Bose–Hubbard model on the ruby lattice at filling 2

Each site of the infinite ruby lattice (the 3.4.6.4 tiling) holds any number of bosons, n = b†b. A site has 2 hexagon bonds and 2 triangle bonds.
H = −Σ_hexagon K_ij − 3 Σ_triangle K_ij + Σ u_i, with K_ij = b_i†b_j + h.c. and u = 15n(n − 1).
Bound e, the lowest energy per site at mean density ⟨n⟩ = 2.

Bounds and percentage ranges are rounded outwards (lower ends down, upper ends up). Gaps and other percentages come from the printed numbers.

Anderson's bound writes H as a sum of overlapping cluster Hamiltonians h, each at least its lowest level. A chemical potential handles the density: replacing u by v = u − 32n shifts e by −64. Each h conserves N = Σ n, so small N can be diagonalized (levels at or near the minimum are rounded down, to certified floors). For the tail of large N, h is bounded by a sum of one-site floors, since ±K_ij ≤ n_i + n_j.
A hexagon bond has h = −K₁₂ + (1/8)(v₁ + v₂). On |2, 2⟩, |3, 1⟩, |4, 0⟩ (symmetrized) it is [−17/2, −2√3, 0; −2√3, −19/4, −2; 0, −2, 13/2]. For N = 0…4 the lowest levels are 0, −5, −8.866, −10.556, −10.6266. For whole n the floor is 1.875n² − 6.875n ≥ 2n − 10.25 on each end, so h ≥ 2N − 20.5, which is at least −10.5 from N = 5 on.
A triangle bond has 3 times the h of a hexagon bond.
So e ≥ 64 − 10.6266 − 31.8798 ≥ 21.493.

For the star of bonds around a site, let h be 0.61u − 24.7n at the centre, plus the mean of 0.07u − 2.2n − K over its 2 hexagon neighbours, plus the mean of 0.32u − 12n − 3K over its 2 triangle neighbours. For N = 0…13 the lowest levels are 0, −24.958, −34.163, −41.151, −46.621, −49.456, −51.201, −52.537, −53.474, −53.914, −53.9506, −53.515, −52.657, −51.368, and none is below −49.649 from there to N = 16. For whole n the floor is 9.15n² − 37.85n ≥ 3n − 45.1 on the centre, 0.525n² − 2.125n ≥ 3n − 12.5 on each of 2 tips and 2.4n² − 9.9n ≥ 3n − 17.1 on each of 2 tips, so h ≥ 3N − 104.3, which is at least −53.3 from N = 17 on. The stars add up to H with u replaced by u − 38.9n, so e ≥ 77.8 − 53.9506 ≥ 23.849.

Trial states bound e from above. The best Gutzwiller product of one-site states that was found has probabilities P(0), P(1), … ≈ 0.004, 0.182, 0.634, 0.171, 0.009, <0.001, … with |⟨b⟩| = 1.16. From its unrounded amplitudes, on-site energy 36.064 and hopping −10.711 give e ≤ 25.353. Products of clusters of 2 sites, holding 1/6 of the hexagon bonds and 1/3 of the triangle bonds, give 25.179. Those of 3 sites, holding all the triangle bonds, give 24.640.

In the table, a cluster's bonds first have equal weights within a class, each with its share of its ends. Then each u, n and bond gets its own weight. The chemical potential is optimized for every entry. Sectors up to the listed N (lower for a row's smaller clusters) are certified one by one, on symmetric states, which hold the lowest level by Perron–Frobenius. A star's rim is the bonds among its tips. Gaps from the reweighted bounds to 24.640 are relative to T = 11.0, the size of the hopping energy in the cluster product.
clusters | sites | N ≤ | states in the largest sector | e ≥ (equal) | e ≥ (reweighted) | gap | seconds
bonds | 2, 2 | 24 | 13 | 21.493 | 21.493 | 29% | 0.1
triangles + hexagon bonds | 3, 2 | 9 | 12 | 22.569 | 22.576 | 19% | 0.07
4-rings | 4 | 12 | 119 | 23.119 | 23.119 | 14% | 0.07
stars | 5 | 18 | 2200 | 23.759 | 23.849 | 7.2% | 1
stars with their rims | 5 | 18 | 2200 | 23.770 | 23.878 | 6.9% | 1

Once averaged over the lattice's symmetries, a state has the same ⟨n⟩, ⟨u⟩ and ⟨K⟩ throughout each class, and reweighting exploits that. The optimum of the equally weighted stars with their rims has these uncertified averages:
part | averages | its best share of the class's u or K
α: 1 site of degree 4 | ⟨n⟩ = 1.99, ⟨u⟩ = 35.33 | 0.53
β: 2 sites of degree 1 | ⟨n⟩ = 2.00, ⟨u⟩ = 33.50 | 0.07
γ: 2 sites of degree 2 | ⟨n⟩ = 2.00, ⟨u⟩ = 35.36 | 0.40
2 hexagon bonds α–β | ⟨K⟩ = 2.55 | 1.00
2 triangle bonds α–γ | ⟨K⟩ = 2.90 | 0.85
1 triangle bond γ–γ | ⟨K⟩ = 3.00 | 0.15
After reweighting, ⟨u⟩ = 35.27 on sites, ⟨K⟩ = 2.68 on hexagon bonds and ⟨K⟩ = 2.90 on triangle bonds. Leaving the weights of n, of u or of the bonds unoptimized gives 23.802, 23.778 or 23.837. With all weights free, also making equivalent sites agree on every P(n) up to n = 5 adds nothing visible. At the reweighted optimum (23.878) the 5-site cluster has N = 10, and P(n) ≈ 0.003, 0.161, 0.675, 0.155, 0.006, <0.001, … on a site of degree 4, against 0.003, 0.170, 0.657, 0.163, 0.007, <0.001, … in the cluster product. Thus 23.878 ≤ e ≤ 24.640, and the Gutzwiller bound is too high by 6.4% to 14% of T.

With the hopping scaled by s, using reweighted stars with their rims:
s | e ≥ | Gutzwiller e ≤ | its largest |⟨b⟩|
1/4 | 29.698 | 30.000 | 0
1/2 | 28.574 | 29.664 | 0.78
3/4 | 26.530 | 27.838 | 1.06
5/4 | 20.900 | 22.542 | 1.21
3/2 | 17.728 | 19.529 | 1.24
2 | 11.031 | 13.114 | 1.29
As e is concave in s, the true hopping energy at s = 1 is at least (11.031 − 24.64)/1 = −13.609 and at most (24.64 − 28.574)/0.5 = −7.868.